Delsarte–Yudin and Cohn–Woo three-point bounds for 28 axes on ℝP⁴ with the Coulomb repulsion 1/r

N = 28 undirected axes in ℝ⁵ act as classical particles. Two at an angle θ have the distance r = sin θ. The energy E sums 1/r over all 378 pairs, and E₀ is its minimum.

Bounds are rounded outwards (lower ones down, upper ones up). The percentages that pairs and triples leave or close come from the printed bounds, and shares of the slack are rounded so that they add up.

With t = cos²θ, a pair has f(t) = 1/(1 − t)^(1/2). The zonal polynomials of ℝP⁴ are P₁ = (5t − 1)/4, P₂ = (21t² − 14t + 1)/8, P₃ = (429t³ − 495t² + 135t − 5)/64, P₄ = (2431t⁴ − 4004t³ + 2002t² − 308t + 7)/128, … By the addition theorem, each structure factor S_k = 1 + (1/14) Σ_pairs P_k(t) is a sum of squares. For h = Σ c_k P_k,
E = 392 c₀ − 14 h(1) + Σ_pairs (f − h) + 14 Σ_(k≥1) c_k S_k,
so E₀ ≥ 392 c₀ − 14 h(1) if h ≤ f and c₁, c₂, … ≥ 0.

Where should h touch f? The uniform moments are ⟨t^j⟩ = 1/5, 3/35, 1/21, … If S₁ to S_m vanished, a particle's 27 partners would have Σ t^j = 28⟨t^j⟩ − 1 = 23/5, 7/5, 1/3, … up to j = m. Rule m, the Gauss or Radau quadrature for these sums, puts w partners at each root t of a polynomial. As f's derivatives are nonnegative, its Hermite interpolant there is an h ≤ f. Each has c_k ≥ 0, and proves E₀ ≥ 14 Σ w f. The last column is the rule's own 1 + Σ w P_(m+1)(t), which no real configuration can make negative. All entries are calculated from the unrounded t and w.
m | polynomial | t (w) | f(t) | lower bound | S_(m+1)
1 | 135t − 23 | 0.170 (27) | 1.098 | 415.00 | −1.6
2 | t(23t − 7) | 0 (11.89), 7/23 (15.11) | 1.000, 1.199 | 420.099 | 0.62
At m = 3, 39t² − 6t − 1 has a root outside (0, 1). Rule 2 has S₄ = 2.4, S₅ = −0.23, S₆ = 1.4, S₇ = 1.2, S₈ = 0.95. Imposing S_k ≥ 0 up to k = 14 gives 420.162.

For an explicit h of degree 2, round the nodes to 0, 0.3, 0.3 (doubled where h is tangent). Calculated unrounded and shown to 5 decimals, f's divided differences are
order 0: 1, 1.19523, 1.19523
order 1: 0.65076, 0.85373
order 2: 0.67658
h = 1 + 0.65076t + 0.67658t(t − 0.3)
= 1 + 0.44779t + 0.67658t²
= 1.14755 + 0.71907 P₁ + 0.25774 P₂.
Here f − h = t(t − 0.3)² f⁽³⁾(ξ)/6 ≥ 0, h(1) = 2.12436 and E₀ ≥ 420.09.

Could real particles follow rule 2? Call its shells A, B. The polynomials ℓ_a = Σ ℓ_ak P_k that are 1 on shell a and 0 on the others are 0.3429 − 2.6286 P₁, 0.6571 + 2.6286 P₁. Sums of their products would be uniform averages, so a pair in shell c, at t, would carry 28 Σ ℓ_ak ℓ_bk P_k(t)/n_k − ℓ_a(1)δ_bc − ℓ_b(1)δ_ac triangles with the other sides a and b, where n_k = 1, 14 counts harmonics. The table uses the unrounded t and ℓ.
ab on c | Gram determinant (best signs) | count
AA on A | 1 | 4.408
AB on A | 0.696 | 6.478
BB on A | 0.391 | 8.637
AA on B | 0.696 | 5.094
AB on B | 0.391 | 6.792
BB on B | 0.423 | 7.322
The counts aren't all integers.

For three distinct particles x, y, z let u = x·y, v = x·z, p = y·z − uv and q = (1 − u²)(1 − v²). The zonal polynomials of the azimuths about x become Q₀ = 1, Q₁ = p, Q₂ = (4p² − q)/3, Q₃ = 2p³ − pq, Q₄ = (16p⁴ − 12p²q + q²)/5, Q₅ = (16p⁵ − 16p³q + 3pq²)/3, … Averaged over triples, for i, j of the parity of k, M_k[i, j] = 26⟨u^i v^j Q_k⟩ + ⟨u^(i+j) (1 − u²)^k⟩ is positive semidefinite, by the same addition theorem, and the Gram determinant requires q ≥ p². A semidefinite program adds this up to total degree D, and interval arithmetic verifies its bound.
D | moments | nearest shells t (w) with w > 0.06, uncertified | lower bound | seconds
8 | 14 | 0.01 (12.4), 0.31 (14.6) | no gain | 0.3
12 | 33 | 0 (9.4), 0.04 (3.1), 0.31 (14.4) | 420.180 | 0.3
16 | 63 | 2×10⁻⁵ (8.7), 0.05 (4.1), 0.2 (1.3), 0.32 (12.9) | 420.273 | 0.8
20 | 107 | 4×10⁻⁵ (9.5), 0.04 (1.7), 0.11 (2.7), 0.32 (12.8), 0.39 (0.4) | 420.287 | 3.7
24 | 168 | 0.003 (10.8), 0.12 (3.2), 0.32 (13) | no gain | 34

The best of 1000 numerical descents has, numerically, 4 kinds of site (7 + 7 + 7 + 7), with t from 0.0001 to 0.421. Its verified energy gives 420.287 ≤ E₀ ≤ 420.550. Random positions average 445.32, so the correlation energy (the amount that the upper bound saves) is 24.77. Pairs alone leave 1.6% of the correlation energy. Triples close 0% of that at D = 8, 4.6% at D = 12, 28.6% at D = 16, 32.2% at D = 20 and 32.2% at D = 24, leaving 1.1%.

At D = 16 the gain over pairs (uncertified) falls to 86% without q ≥ p², 94% without M₀, 32% without M₁, 15% without M₂, 19% without M₃, 68% without M₄ and 58% without M₅. These tests don't cover the other constraints. At D = 20, S₁ to S₆ are 0.00011, 0.0056, 0.73, 2.1, 0.17, 1.1 in the relaxed optimum and 0.00015, 0.020, 0.84, 1.8, 0.49, 0.91 in the trial. On the trial, the certificate's slack comes from M₂ (24%), M₅ (23%), penalized triangles (21%), M₃ (13%), M₄ (12%), M₇ (6%) and smaller terms (1%). No pair's slack can exceed the gap, so interval bounds on it show that a ground state has every r ≥ 0.27.